Delsarte–Yudin bounds for 39 particles on the sphere S⁵ with the flat-topped repulsion exp(−r⁸)

N = 39 classical particles lie on the unit sphere in ℝ⁶, and r is the chord between two. The energy E sums exp(−r⁸) over all 741 pairs, and E₀ is its minimum. Particles may coincide.

Bounds are rounded outwards (lower ones down, upper ones up). Gaps and the slack on the trial come from the printed bounds, and shares of the slack are rounded so that they add up.

Write exp(−r⁸) as f(t), with t = x·y = 1 − r²/2. The zonal polynomials of S⁵ are P₁ = t, P₂ = (6t² − 1)/5, P₃ = (8t³ − 3t)/5, P₄ = (80t⁴ − 48t² + 3)/35, P₅ = (24t⁵ − 20t³ + 3t)/7, … By the addition theorem, each structure factor S_k = 1 + (2/39) Σ_pairs P_k(t) is a sum of squares. For h = Σ c_k P_k,
E = 760.5 c₀ − 19.5 h(1) + Σ_pairs (f − h) + 19.5 Σ_(k≥1) c_k S_k,
so E₀ ≥ 760.5 c₀ − 19.5 h(1) if h ≤ f and c₁, c₂, … ≥ 0. Numerically f = 0.111 + 0.426 P₁ + 0.696 P₂ + 0.519 P₃ − 0.112 P₄ − 0.654 P₅ − 0.575 P₆ + … The negative P₄ term rules out h = f.

Linear programs find h, and interval arithmetic proves h ≤ f. The dual optimum (uncertified) gives a particle w partners at each contact point t, and its first negative S_k shows the least degree worth trying next. Up to degree 1 nothing beats h = 0 noticeably.
degree | t (w) with w ≥ 0.01 | f(t) | lower bound | next S_k ≤ −0.002 (k ≤ 14) | seconds
2 | −1 (5), 0.122 (33) | <10⁻¹², 7×10⁻⁵ | 0.04 | S₃ = −6.3 | 0.05
3 | −0.47 (15.9), 0.291 (21.9), 1 (0.12) | <10⁻¹², 0.018, 1 | 9.78 | S₄ = −0.87 | 0.06
4 | −1 (0.2), −0.473 (15), 0.264 (22.4), 1 (0.38) | <10⁻¹², <10⁻¹², 0.009, 1 | 11.34 | S₇ = −0.14 | 0.07
7 | −0.932 (0.28), −0.472 (14.9), 0.264 (22.4), 1 (0.38) | <10⁻¹², <10⁻¹², 0.009, 1 | 11.37 | – | 0.06

The best of 300 descents puts the particles on 27 sites, to within r = 0.02: 12 sites holding 2 and 15 sites holding 1. Between sites t runs from −0.545 to 0.297. Its S_k start 0.30, 0.059, 0.076, 0.33, 3.7, 2.5. Its verified energy gives 11.37 ≤ E₀ ≤ 14.61. Relative to the upper bound, the gap is 100% at degree 2, 33% at 3, 22% at 4 and 22% at 7.

A short certificate is exactly
h = 0.0403 + 0.182 P₁ + 0.33 P₂ + 0.318 P₃ + 0.129 P₄,
with h ≤ f proved on 17 subintervals. It has h(1) = 0.9993 against f(1) = 1, so E₀ ≥ 11.16. Its slack on the trial is 3.45. From unrounded values, the S_k supply 79.9% of that, including S₁ (31.5%), S₂ (10.9%), S₃ (13.7%) and S₄ (23.8%). The table shares out the rest, assigning the trial's pairs to the nearest local minimum of f − h.
t | P₁, P₂, P₃, P₄ | f | h | pairs | share of slack
−1 | −1, 1, −1, 1 | <10⁻¹² | −0.0007 | 0 | 0%
−0.47 | −0.47, 0.065, 0.116, −0.106 | <10⁻¹² | −0.0005 | 271 | 5.7%
0.264 | 0.264, −0.116, −0.129, 0.001 | 0.0091 | 0.0091 | 458 | 14.2%
1 | 1, 1, 1, 1 | 1.0000 | 0.9993 | 12 | 0.2%

The same h gives E₀ ≥ 0.02015N² − 0.49965N for every N.
N | lower | trial's sites × occupancy | upper
37 | 9.09 | 10×2 + 17×1 | 12.38
38 | 10.10 | 11×2 + 16×1 | 13.51
39 | 11.16 | 12×2 + 15×1 | 14.61
40 | 12.25 | 13×2 + 14×1 | 15.80
41 | 13.38 | 14×2 + 13×1 | 17.03

Must particles come close? If all pairs have r ≥ r₀, h ≤ f is only needed there, and degree 14 gives E ≥ 12.53 for r₀ = 0.3, E ≥ 13.48 for r₀ = 0.4 and E ≥ 14.75 for r₀ = 0.5. The last exceeds the upper bound, so every ground state has a pair with r < 0.5.